Temple's inequality for the quantum Fredrickson–Andersen model on a square

The bonds ⟨ij⟩ are 1–2, 1–4, 2–3, 3–4. Each site is 0 or 1 (excited, at energy δ), and at least one is excited. A site flips with amplitude −g times its number of excited neighbours. Enclose the lowest eigenvalue E₀ for
  (a) g = 1; δ = 1
  (b) g = 3; δ = 2
  (c) g = 1; δ = 8

Bounds on energies and overlaps are rounded outwards (lower ones down, upper ones up). Percentages come from the rounded numbers as printed.

(a) No off-diagonal element is positive, so by Perron–Frobenius some ground state is nonnegative and has every symmetry. Up to the site permutations (1 2 3 4) and (1 3), the amplitudes (with their weights) are ψ₁ on 1000 (4), ψ₂ on 1100 (4), ψ₃ on 1010 (2), ψ₄ on 1110 (4), ψ₅ on 1111 (1). The weight w counts the configurations that share an amplitude. H is symmetric for the squared norm Σ wψ², and ⟨H⟩ = Σ wψ(Hψ)/Σ wψ². On the amplitudes, H acts as
  (Hψ)₁ = ψ₁ − 2ψ₂
  (Hψ)₂ = −2ψ₁ + 2ψ₂ − 2ψ₄
  (Hψ)₃ = 2ψ₃ − 4ψ₄
  (Hψ)₄ = −2ψ₂ − 2ψ₃ + 3ψ₄ − 2ψ₅
  (Hψ)₅ = −8ψ₄ + 4ψ₅

Delete row and column 4. What is left maps (5, 4, 1, 1) to (−3, −2, 2, 4), so none of its levels is below the smallest entry-by-entry ratio of the second vector to the first (Barta). By interlacing, the second level of these equations is at least β = −3/5. Then ⟨(H − E₀)(H − β)⟩ ≥ 0 gives E₀ ≥ ⟨H⟩ − σ²/(β − ⟨H⟩), for a state of variance σ² with ⟨H⟩ < β (Temple), while E₀ ≤ ⟨H⟩.

ψ = (1, 2, 3, 3, 4) has Hψ = (−3, −4, −6, −9, −8), and
  ⟨ψ|ψ⟩ = 4 + 16 + 18 + 36 + 16 = 90
  ⟨ψ|Hψ⟩ = −12 − 32 − 36 − 108 − 32 = −220
  ⟨Hψ|Hψ⟩ = 36 + 64 + 72 + 324 + 64 = 560
So ⟨H⟩ = −220/90 = −22/9 ≤ −2.4444 and σ² = 560/90 − (220/90)² ≈ 0.2469. In terms of the three sums, Temple's bound is (β⟨ψ|Hψ⟩ − ⟨Hψ|Hψ⟩)/(β⟨ψ|ψ⟩ − ⟨ψ|Hψ⟩), so E₀ ≥ [−(3/5)·(−220) − 560]/[−(3/5)·90 + 220] = −214/83 ≥ −2.5784.

ψ = (4, 7, 11, 12, 15) has Hψ = (−10, −18, −26, −30, −36), and
  ⟨ψ|ψ⟩ = 64 + 196 + 242 + 576 + 225 = 1303
  ⟨ψ|Hψ⟩ = −160 − 504 − 572 − 1440 − 540 = −3216
  ⟨Hψ|Hψ⟩ = 400 + 1296 + 1352 + 3600 + 1296 = 7944
So ⟨H⟩ = −3216/1303 ≤ −2.4681 and σ² = 7944/1303 − (3216/1303)² ≈ 0.0049. Then E₀ ≥ [−(3/5)·(−3216) − 7944]/[−(3/5)·1303 + 3216] ≥ −2.4708. This state's squared overlap with the ground state is at least (β − ⟨H⟩)/(β − E₀) (Eckart), and so by the lower bound at least 0.998.

Hence −2.4708 ≤ E₀ ≤ −2.4681, a gap of 0.078% of the trial energy's depth below the best unsymmetrized configuration (at 1). Numerically (uncertified) E₀ ≈ −2.46933, so the lower bound has 54% of the slack.

(b) Now
  (Hψ)₁ = 2ψ₁ − 6ψ₂
  (Hψ)₂ = −6ψ₁ + 4ψ₂ − 6ψ₄
  (Hψ)₃ = 4ψ₃ − 12ψ₄
  (Hψ)₄ = −6ψ₂ − 6ψ₃ + 6ψ₄ − 6ψ₅
  (Hψ)₅ = −24ψ₄ + 8ψ₅

Delete row and column 4. What is left maps (5, 4, 1, 1) to (−14, −14, 4, 8), so β = −7/2.

ψ = (1, 2, 3, 3, 4) has Hψ = (−10, −16, −24, −36, −40), and
  ⟨ψ|ψ⟩ = 4 + 16 + 18 + 36 + 16 = 90
  ⟨ψ|Hψ⟩ = −40 − 128 − 144 − 432 − 160 = −904
  ⟨Hψ|Hψ⟩ = 400 + 1024 + 1152 + 5184 + 1600 = 9360
So ⟨H⟩ = −904/90 = −452/45 ≤ −10.0444 and σ² = 9360/90 − (904/90)² ≈ 3.1091. Then E₀ ≥ [−(7/2)·(−904) − 9360]/[−(7/2)·90 + 904] = −6196/589 ≥ −10.5196.

ψ = (3, 6, 10, 12, 16) has Hψ = (−30, −66, −104, −120, −160), and
  ⟨ψ|ψ⟩ = 36 + 144 + 200 + 576 + 256 = 1212
  ⟨ψ|Hψ⟩ = −360 − 1584 − 2080 − 5760 − 2560 = −12344
  ⟨Hψ|Hψ⟩ = 3600 + 17424 + 21632 + 57600 + 25600 = 125856
So ⟨H⟩ = −12344/1212 = −3086/303 ≤ −10.1848 and σ² = 125856/1212 − (12344/1212)² ≈ 0.1111. Then E₀ ≥ [−(7/2)·(−12344) − 125856]/[−(7/2)·1212 + 12344] ≥ −10.2015. This state's squared overlap with the ground state is at least 0.997.

Hence −10.2015 ≤ E₀ ≤ −10.1848, a gap of 0.14% of the trial energy's depth below the best unsymmetrized configuration (at 2). Numerically E₀ ≈ −10.1920, so the lower bound has 57% of the slack.

(c) Now
  (Hψ)₁ = 8ψ₁ − 2ψ₂
  (Hψ)₂ = −2ψ₁ + 16ψ₂ − 2ψ₄
  (Hψ)₃ = 16ψ₃ − 4ψ₄
  (Hψ)₄ = −2ψ₂ − 2ψ₃ + 24ψ₄ − 2ψ₅
  (Hψ)₅ = −8ψ₄ + 32ψ₅

Delete row and column 1. What is left maps (3, 5, 2, 1) to (44, 72, 30, 16), so β = 72/5.

ψ = (4, 1, 0, 0, 0) has Hψ = (30, 8, 0, −2, 0), and
  ⟨ψ|ψ⟩ = 64 + 4 = 68
  ⟨ψ|Hψ⟩ = 480 + 32 = 512
  ⟨Hψ|Hψ⟩ = 3600 + 256 + 16 = 3872
So ⟨H⟩ = 512/68 = 128/17 ≤ 7.5295 and σ² = 3872/68 − (512/68)² ≈ 0.2491. Then E₀ ≥ [(72/5)·512 − 3872]/[(72/5)·68 − 512] = 547/73 ≥ 7.4931.

ψ = (13, 3, 0, 0, 0) has Hψ = (98, 22, 0, −6, 0), and
  ⟨ψ|ψ⟩ = 676 + 36 = 712
  ⟨ψ|Hψ⟩ = 5096 + 264 = 5360
  ⟨Hψ|Hψ⟩ = 38416 + 1936 + 144 = 40496
So ⟨H⟩ = 5360/712 = 670/89 ≤ 7.5281 and σ² = 40496/712 − (5360/712)² ≈ 0.2043. Then E₀ ≥ [(72/5)·5360 − 40496]/[(72/5)·712 − 5360] ≥ 7.4983. This state's squared overlap with the ground state is at least 0.995.

Hence 7.4983 ≤ E₀ ≤ 7.5281, a gap of 6.3% of the trial energy's depth below the best unsymmetrized configuration (at 8). Numerically E₀ ≈ 7.5133, so the lower bound has 50% of the slack.